Four estimates tested against bounds for two bosons and an impurity on a star with four arms

The bonds ⟨ij⟩ are 1–2, 1–3, 1–4, 1–5. Two bosons hop with amplitude −t and an impurity with −t′. Two bosons on one site have energy U, and each boson on the impurity's site adds V. On which side of the lowest eigenvalue E₀ do the usual estimates from three moments of a state φ fall?
  (a) t = 1; t′ = 2; U = 8; V = −2; φ is spread over all configurations
  (b) t = 3; t′ = 2; U = 4; V = −2; φ is built from a configuration of lowest energy

Bounds are rounded outwards (lower ones down, upper ones up), while estimates and Ritz values are rounded to the nearest. Percentages come from the rounded numbers as printed.

(a) Let ψ depend on the particles' sites, in the order named. No off-diagonal element is positive, so by Perron–Frobenius some ground state is nonnegative and has every symmetry. Up to the site permutations (2 3 4 5) and (2 3), and exchanging the bosons, the amplitudes (with their weights) are ψ₁ on [1,1,1] (1), ψ₂ on [1,1,2] (4), ψ₃ on [1,2,1] (8), ψ₄ on [1,2,2] (8), ψ₅ on [1,2,3] (24), ψ₆ on [2,2,1] (4), ψ₇ on [2,2,2] (4), ψ₈ on [2,2,3] (12), ψ₉ on [2,3,1] (12), ψ₁₀ on [2,3,2] (24), ψ₁₁ on [2,3,4] (24). The weight w counts the configurations that share an amplitude. H is symmetric for the squared norm Σ wψ², and ⟨H⟩ = Σ wψ(Hψ)/Σ wψ². On the amplitudes, H acts as
  (Hψ)₁ = 4ψ₁ − 8ψ₂ − 8ψ₃
  (Hψ)₂ = −2ψ₁ + 8ψ₂ − 2ψ₄ − 6ψ₅
  (Hψ)₃ = −ψ₁ − 2ψ₃ − 2ψ₄ − 6ψ₅ − ψ₆ − 3ψ₉
  (Hψ)₄ = −ψ₂ − 2ψ₃ − 2ψ₄ − ψ₇ − 3ψ₁₀
  (Hψ)₅ = −ψ₂ − 2ψ₃ − ψ₈ − ψ₁₀ − 2ψ₁₁
  (Hψ)₆ = −2ψ₃ + 8ψ₆ − 2ψ₇ − 6ψ₈
  (Hψ)₇ = −2ψ₄ − 2ψ₆ + 4ψ₇
  (Hψ)₈ = −2ψ₅ − 2ψ₆ + 8ψ₈
  (Hψ)₉ = −2ψ₃ − 4ψ₁₀ − 4ψ₁₁
  (Hψ)₁₀ = −ψ₄ − ψ₅ − 2ψ₉ − 2ψ₁₀
  (Hψ)₁₁ = −2ψ₅ − 2ψ₉

φ = (1, 1, 1, 1, 1, 1, 1, 1, 1, 1, 1) has Hφ = (−12, −2, −15, −9, −7, −2, 0, 4, −10, −6, −4) and H²φ = (88, 68, 134, 68, 42, −10, 22, 50, 70, 48, 34). Its means of H, H² and H³ are −700/125, 6440/125, −45728/125, so its energy is η = −28/5, with variance σ² = 504/25 and third central moment κ = 3712/25. In the span of φ and Hφ, the Ritz values are η + y ± √(y² + σ²) with y = κ/(2σ²), here −604/315 ± √(53824/3969 + 504/25) ≈ −7.724, 3.890, and φ's squared overlap with the lower state is p = [1 + y/√(y² + σ²)]/2 ≈ 0.817.

For any positive ψ, the lowest level is a weighted average of the entry-by-entry ratios Hψ/ψ, as the overlap of ψ with that nonnegative ground state shows. So the least ratio is a lower bound (Barta), while ⟨H⟩ is an upper bound. ψ = (51, 19, 58, 33, 23, 11, 8, 5, 30, 19, 13) gives Hψ = (−412, −154, −472, −266, −185, −74, −56, −28, −244, −154, −106), with ratios of about −8.08, −8.11, −8.14, −8.06, −8.04, −6.73, −7, −5.6, −8.13, −8.11, −8.15. The least gives E₀ ≥ −106/13 ≥ −8.1539, and ⟨H⟩ = (−21012 − 11704 − 219008 − 70224 − 102120 − 3256 − 1792 − 1680 − 87840 − 70224 − 33072)/(2601 + 1444 + 26912 + 8712 + 12696 + 484 + 256 + 300 + 10800 + 8664 + 4056) ≤ −8.0849.

Hence −8.1539 ≤ E₀ ≤ −8.0849, a gap of 1.1% of the trial energy's depth below the best unsymmetrized configuration (at −2). Numerically (uncertified) E₀ ≈ −8.0886, so the lower bound has 95% of the slack.

Set against that enclosure, the estimates from φ (with the Ritz values and p unrounded) are
  Weinstein, η − σ: −10.090, below E₀
  Temple, η − σ²/(β − η) with the upper Ritz value for β: −7.724, above E₀
  Davidson, which multiplies the lower Ritz value's gain on η by 2 − p: −8.113, undecided
  connected moments, η − σ⁴/κ: −8.337, below E₀
Temple's formula has returned the lower Ritz value, an upper bound: it needs a β that is at most the second level.

(b) Now
  (Hψ)₁ = −8ψ₂ − 24ψ₃
  (Hψ)₂ = −2ψ₁ + 4ψ₂ − 6ψ₄ − 18ψ₅
  (Hψ)₃ = −3ψ₁ − 2ψ₃ − 2ψ₄ − 6ψ₅ − 3ψ₆ − 9ψ₉
  (Hψ)₄ = −3ψ₂ − 2ψ₃ − 2ψ₄ − 3ψ₇ − 9ψ₁₀
  (Hψ)₅ = −3ψ₂ − 2ψ₃ − 3ψ₈ − 3ψ₁₀ − 6ψ₁₁
  (Hψ)₆ = −6ψ₃ + 4ψ₆ − 2ψ₇ − 6ψ₈
  (Hψ)₇ = −6ψ₄ − 2ψ₆
  (Hψ)₈ = −6ψ₅ − 2ψ₆ + 4ψ₈
  (Hψ)₉ = −6ψ₃ − 4ψ₁₀ − 4ψ₁₁
  (Hψ)₁₀ = −3ψ₄ − 3ψ₅ − 2ψ₉ − 2ψ₁₀
  (Hψ)₁₁ = −6ψ₅ − 2ψ₉

φ = (0, 0, 1, 0, 0, 0, 0, 0, 0, 0, 0) has Hφ = (−24, 0, −2, −2, −2, −6, 0, 0, −6, 0, 0) and H²φ = (48, 96, 164, 8, 4, −12, 24, 24, 12, 24, 24). Its means of H, H² and H³ are −16/8, 1312/8, −4672/8, so η = −2, with σ² = 160 and κ = 384. The Ritz values are −4/5 ± √(36/25 + 160) ≈ −13.506, 11.906, and p ≈ 0.547.

ψ = (57, 22, 32, 17, 13, 12, 8, 5, 16, 9, 7) gives Hψ = (−944, −362, −527, −269, −214, −190, −126, −82, −256, −140, −110), with ratios of about −16.56, −16.45, −16.47, −15.82, −16.46, −15.83, −15.75, −16.4, −16, −15.56, −15.71. The least gives E₀ ≥ −944/57 ≥ −16.5615, and ⟨H⟩ = (−53808 − 31856 − 134912 − 36584 − 66768 − 9120 − 4032 − 4920 − 49152 − 30240 − 18480)/(3249 + 1936 + 8192 + 2312 + 4056 + 576 + 256 + 300 + 3072 + 1944 + 1176) ≤ −16.2500.

Hence −16.5615 ≤ E₀ ≤ −16.2500, a gap of 2.2% of the trial energy's depth below the best unsymmetrized configuration (at −2). Numerically E₀ ≈ −16.2604, so the lower bound has 97% of the slack.

Set against that enclosure, the estimates from φ (with the Ritz values and p unrounded) are
  Weinstein: −14.649, above E₀
  Temple: −13.506, above E₀
  Davidson: −18.716, below E₀
  connected moments: −68.667, below E₀
Weinstein's interval η ± σ always holds some level, but here not the lowest.